Relaxation rate of a facilitated spin chain

In equilibrium the sites of an infinite chain independently hold 0 or 1, with probabilities 1/5 and 4/5. Site i is redrawn at rate 1 if at least one of the sets {i − 2, i + 1}, {i − 1, i + 1}, {i + 1, i + 2} and {i − 2, i − 1, i + 2} holds only 1's, and is frozen otherwise. Bound the generator's gap Δ.

All bounds are rounded outwards (lower ones down, upper ones up). The percentage width comes from the printed bounds, as does the percentage after “at least”, which is rounded down.

Minus the generator is H = Σhᵢ, where hᵢ = g(1 − average over site i), and the rate g depends on the context, which is written with a dot for that site. A site with 11 on its right is always mobile, so that string can spread to free any site, and only constants are invariant.

On 2 free sites (in parentheses) between fixed ones, the nonzero blocks of H are
00(00,01,10,11)11 (and 3 more with this spectrum): [[4,−4,0,0], [−1,5,0,−4], [0,0,4,−4], [0,−1,−1,2]]/5, characteristic polynomial x(x − 1)(5x² − 10x + 4), eigenvalues 0, (5 − √5)/5, 1, (5 + √5)/5
00(01,10,11)10 (and 3 more with this spectrum): [[4,0,−4], [0,4,−4], [−1,−1,2]]/5, eigenvalues 0, 4/5, 6/5
01(01,11)00 (and 3 more with this spectrum): [[4,−4], [−1,1]]/5, eigenvalues 0, 1
11(00,01,10,11)10 (and 1 more with this spectrum): [[8,−4,−4,0], [−1,5,0,−4], [−1,0,5,−4], [0,−1,−1,2]]/5, eigenvalues 0, 1 (×2), 2

On 3 free sites, the slowest blocks of H are
00(000,001,010,011,100,101,110,111)11: [[4,−4,0,0,0,0,0,0], [−1,5,0,−4,0,0,0,0], [0,0,4,−4,0,0,0,0], [0,−1,−1,6,0,0,0,−4], [0,0,0,0,4,−4,0,0], [0,0,0,0,−1,5,0,−4], [0,0,0,0,0,0,4,−4], [0,0,0,−1,0,−1,−1,3]]/5, characteristic polynomial x(x − 1)(5x² − 10x + 4)(125x⁴ − 500x³ + 675x² − 360x + 64), eigenvalues 0, 0.376, (5 − √5)/5, 0.641, 1, …
10(000,001,010,011,100,101,110,111)11: [[4,−4,0,0,0,0,0,0], [−1,5,0,−4,0,0,0,0], [0,0,8,−4,0,0,−4,0], [0,−1,−1,6,0,0,0,−4], [0,0,0,0,4,−4,0,0], [0,0,0,0,−1,5,0,−4], [0,0,−1,0,0,0,5,−4], [0,0,0,−1,0,−1,−1,3]]/5, characteristic polynomial x(x − 1)²(5x² − 10x + 4)(25x³ − 100x² + 115x − 32), eigenvalues 0, 0.409, (5 − √5)/5, 1 (×2), (5 + √5)/5, …

A short certificate, checked exactly, is M = 0.1{h₁,h₂} + 0.36{h₂,h₃} + 0.54{h₃,h₄} + 0.43{h₁,h₃} + 0.57{h₂,h₄} + {h₁,h₄} + ΣᵢΣ_P aᵢ(P) Pᵢ ≥ 0, where h = ΣP, with one projector P for each context:
context | a₁, a₂, a₃, a₄ | 1 − Σa
00·11 | 0.12, 0.26, 0.3, 0.25 | 0.07
01·10 | 0.15, 0.2, 0.3, 0.28 | 0.07
01·11 | 0.02, 0.15, 0.45, 0.31 | 0.07
10·10 | 0.1, 0.25, 0.3, 0.28 | 0.07
10·11 | 0.1, 0.23, 0.35, 0.25 | 0.07
11·01 | 0.51, 0.2, −0.2, 0.42 | 0.07
11·10 | 0.05, 0.2, 0.4, 0.28 | 0.07
11·11 | 0, 0.1, 0.6, 0.23 | 0.07
The anticommutators have total weight 1 at each distance up to 3, as in H², and farther terms commute and have products ≥ 0. So the translates of M add up to at most H² − 0.07H, and Δ ≥ 0.07.

Upper bounds. A test function Σₓe^(ikx)uₓ gives Δ ≤ f/S, its Dirichlet form over its variance, per site. Below, [w] is 1 where the string w occurs and 0 elsewhere. For u = [000000] at k = 0, f sums probability × rate × |change|² over one direction of each move that contributes: 00000(1→0)11 64/390625 × 1/5 × 1. S is the Fourier sum of the covariances at all distances, and both come from unrounded values. The best few distinct bounds from each length of string, with k the best multiple of π/2 or π/3 for each u:
u | mean | covariance at distance 0, 1, … | k | S | f | Δ ≤
[0] | 1/5 | 4/25 | 0 | 4/25 | 448/3125 | 112/125
[00] | 1/25 | 24/625, 4/625 | 0 | 32/625 | 128/3125 | 4/5
[10] | 4/25 | 84/625, −16/625 | π | 116/625 | 2624/15625 | 656/725
[000] | 1/125 | 124/15625, 24/15625, 4/15625 | 0 | 36/3125 | 64/15625 | 16/45
[101] | 16/125 | 0.112, −256/15625, 64/15625 | π | 2384/15625 | 2176/15625 | 136/149
[0000] | 1/625 | 0.00160, 0.000317, 24/390625, 4/390625 | 0 | 928/390625 | 64/78125 | 10/29
[00000] | 1/3125 | 0.000320, 0.0000639, 0.0000127, 2.46×10⁻⁶, … | 0 | 0.000479 | 64/390625 | 0.343
[000000] | 1/15625 | 0.0000640, 0.0000128, 2.56×10⁻⁶, 5.08×10⁻⁷, … | 0 | 23424/244140625 | 64/1953125 | 125/366
Optimizing u on 2, 3, 7, 9 sites (2, 4, 64, 256 parameters, 0.3 s) gives Δ ≤ 0.755, 0.341, 0.205, 0.189 at k = 0.

Lower bounds. Let εₘ be the least nonzero level of m consecutive terms with the worst fixed boundary. Terms more than 2 apart commute, so their products are ≥ 0, and ‖h‖ ≤ 1. Squaring the block and adding its translates, as Knabe did, then gives Δ ≥ (mεₘ − 2²)/(m − 2), which no length below makes positive. More flexibly, a semidefinite program makes Σᵢⱼhᵢhⱼ/(m − |i − j|) − γΣhᵢ/m + Y⊗1 − 1⊗Y ≥ 0 on the block, where Y acts on the excited states of m − 1 terms, within each class of strings that they connect. Over all translates Y cancels and only distant products are missing, so H² ≥ γH and Δ ≥ γ.
m | largest matrix | εₘ ≥ | that boundary | unknowns in Y | γ | seconds
3 | 8 | 0.3756 | 00…11 | 52 | 0.0618 | 0.08
4 | 16 | 0.2941 | 00…11 | 263 | 0.146 | 0.2
5 | 32 | 0.2514 | 00…11 | 1152 | 0.154 | 0.8
6 | 64 | 0.2261 | 00…11 | 4829 | 0.156 | 29
7 | 128 | 0.2103 | 00…11 | – | not run | 0.1
8 | 256 | 0.1997 | 00…11 | – | not run | 0.3

What mattered at m = 5. Each version of that inequality is limited by a worst block state (uncertified), whose products at distance 0, 1, … add up to about the best γ, in units of its energy. With Y = 0 it has 16, 31, 26, 17, 10% of its energy on successive terms, whereas Y forces equal shares.
version | % of its energy in the leading contexts | products by distance | γ
Y = 0 | 00·11: 73, 01·11: 19, 10·11: 4, 11·11: 3, the rest: 1 | 1.000, −0.527, −0.544, 0.034, 0.001 | none
no products beyond distance 2 | 00·11: 70, 01·11: 12, 11·11: 6, 10·11: 6, the rest: 6 | 1.0000, −0.5599, −0.3529 | 0.0871
full | 00·11: 74, 01·11: 12, 10·11: 8, 11·11: 2, the rest: 4 | 1.000, −0.585, −0.293, 0.030, 0.003 | 0.154

So 0.156 ≤ Δ ≤ 0.189, a width of 17% of the upper bound. The level ε₈ exceeds Δ by at least 5.6%.